Delsarte–Yudin and Cohn–Woo three-point bounds for 15 axes on ℝP² with the Yukawa repulsion exp(−4r)/r

N = 15 undirected axes in ℝ³ act as classical particles. Two at an angle θ have the distance r = sin θ. The energy E sums exp(−4r)/r over all 105 pairs, and E₀ is its minimum.

Bounds are rounded outwards (lower ones down, upper ones up). The percentages that pairs and triples leave or close come from the printed bounds, and shares of the slack are rounded so that they add up.

Write exp(−4r)/r as f(t), with t = cos²θ. The zonal polynomials of ℝP² are P₁ = (3t − 1)/2, P₂ = (35t² − 30t + 3)/8, P₃ = (231t³ − 315t² + 105t − 5)/16, P₄ = (6435t⁴ − 12012t³ + 6930t² − 1260t + 35)/128, … By the addition theorem, each structure factor S_k = 1 + (2/15) Σ_pairs P_k(t) is a sum of squares. For h = Σ c_k P_k,
E = 112.5 c₀ − 7.5 h(1) + Σ_pairs (f − h) + 7.5 Σ_(k≥1) c_k S_k,
so E₀ ≥ 112.5 c₀ − 7.5 h(1) if h ≤ f and c₁, c₂, … ≥ 0.

Where should h touch f? The uniform moments are ⟨t^j⟩ = 1/3, 1/5, 1/7, 1/9, … If S₁ to S_m vanished, a particle's 14 partners would have Σ t^j = 15⟨t^j⟩ − 1 = 4, 2, 8/7, 2/3, … up to j = m. Rule m, the Gauss or Radau quadrature for these sums, puts w partners at each root t of a polynomial. As f's derivatives are nonnegative, its Hermite interpolant there is an h ≤ f. Each has c_k ≥ 0, and proves E₀ ≥ 7.5 Σ w f. The last column is the rule's own 1 + Σ w P_(m+1)(t), which no real configuration can make negative. All entries are calculated from the unrounded t and w.
m | polynomial | t (w) | f(t) | lower bound | S_(m+1)
1 | 7t − 2 | 2/7 (14) | 0.04026 | 4.22 | −3.8
2 | t(2t − 1) | 0 (6), 1/2 (8) | 0.01832, 0.08359 | 5.839 | −2.1
3 | 21t² − 14t + 1 | 0.081 (8.32), 0.585 (5.68) | 0.02256, 0.1182 | 6.439 | 0
The rule for m = 4 is the same. Rule 3 has S₅ = 4.8, S₆ = −0.85, S₇ = 0.40, S₈ = 0.77, S₉ = 1.3. Imposing S_k ≥ 0 up to k = 16 gives 6.4659.

For an explicit h of degree 3, round the nodes to 0.1, 0.1, 0.6, 0.6 (doubled where h is tangent). Calculated unrounded and shown to 5 decimals, f's divided differences are
order 0: 0.02371, 0.02371, 0.12597, 0.12597
order 1: 0.06315, 0.20454, 0.55583
order 2: 0.28279, 0.70259
order 3: 0.83961
h = 0.02371 + 0.06315(t − 0.1) + 0.28279(t − 0.1)² + 0.83961(t − 0.1)²(t − 0.6)
= 0.01518 + 0.11574t − 0.3889t² + 0.83961t³
= 0.09592 + 0.25474 P₁ + 0.1728 P₂ + 0.05815 P₃.
Here f − h = (t − 0.1)²(t − 0.6)² f⁽⁴⁾(ξ)/24 ≥ 0, h(1) = 0.5816 and E₀ ≥ 6.42.

Could real particles follow rule 3? Call its shells A, B. The polynomials ℓ_a = Σ ℓ_ak P_k that are 1 on shell a and 0 on the others are 0.5 − 1.3229 P₁, 0.5 + 1.3229 P₁. Sums of their products would be uniform averages, so a pair in shell c, at t, would carry 15 Σ ℓ_ak ℓ_bk P_k(t)/n_k − ℓ_a(1)δ_bc − ℓ_b(1)δ_ac triangles with the other sides a and b, where n_k = 1, 5 counts harmonics. The table uses the unrounded t and ℓ.
ab on c | Gram determinant (best signs) | count
AA on A | 0.802 | 3.411
AB on A | 0.376 | 3.911
BB on A | 0.082 | 1.766
AA on B | 0.376 | 5.734
AB on B | 0.082 | 2.589
BB on B | 0.14 | 2.089
The counts aren't all integers.

For three distinct particles x, y, z let u = x·y, v = x·z, p = y·z − uv and q = (1 − u²)(1 − v²). The zonal polynomials of the azimuths about x become Q₀ = 1, Q₁ = p, Q₂ = 2p² − q, Q₃ = 4p³ − 3pq, Q₄ = 8p⁴ − 8p²q + q², Q₅ = 16p⁵ − 20p³q + 5pq², … Averaged over triples, for i, j of the parity of k, M_k[i, j] = 13⟨u^i v^j Q_k⟩ + ⟨u^(i+j) (1 − u²)^k⟩ is positive semidefinite, by the same addition theorem, and the Gram determinant requires q ≥ p². A semidefinite program adds this up to total degree D, and interval arithmetic verifies its bound.
D | moments | nearest shells t (w) with w > 0.06, uncertified | lower bound | seconds
12 | 33 | 0.05 (4.9), 0.14 (3.6), 0.59 (5.5) | no gain | 0.5
16 | 63 | 0 (0.3), 0.06 (5.4), 0.15 (2.9), 0.57 (0.7), 0.59 (4.7) | 6.4675 | 0.7
20 | 107 | 7×10⁻⁵ (0.3), 0.05 (4.8), 0.15 (3.4), 0.38 (0.3), 0.6 (5.2) | 6.4949 | 6.2
24 | 168 | …, 0.06 (3.6), 0.12 (3.6), 0.3 (0.8), 0.52 (0.5), 0.6 (4.7) | 6.5100 | 28

The best of 1000 numerical descents has, numerically, the point group D3d, 4 kinds of site (6 + 3 + 3 + 3) and the Delaunay coordinations 5 (×6), 6 (×9), with t from 0.002 to 0.637. Its verified energy gives 6.5100 ≤ E₀ ≤ 6.5401. Pairs alone leave 1.1% of the upper bound. Triples close 0% of that at D = 12, 2.2% at D = 16, 39.1% at D = 20 and 59.4% at D = 24, leaving 0.46%.

At D = 20 the gain over pairs (uncertified) falls to 93% without M₀, 50% without M₁, 53% without M₂, 55% without M₃, 69% without M₄ and 66% without M₅. It stays above 95% without q ≥ p². These tests don't cover the other constraints. At D = 24, S₁ to S₇ are 0.00090, 0.0014, 0.016, 0.35, 3.6, 0.35, 0.054 in the relaxed optimum and 1.9×10⁻⁵, 0.0076, 0.041, 0.31, 3.7, 0.20, 0.10 in the trial. On the trial, the certificate's slack comes from M₅ (25%), penalized triangles (15%), M₁ (14%), M₄ (12%), M₀ (9%), M₆ (7%), M₂ (7%) and smaller terms (11%). No pair's slack can exceed the gap, so interval bounds on it show that a ground state has every r ≥ 0.32.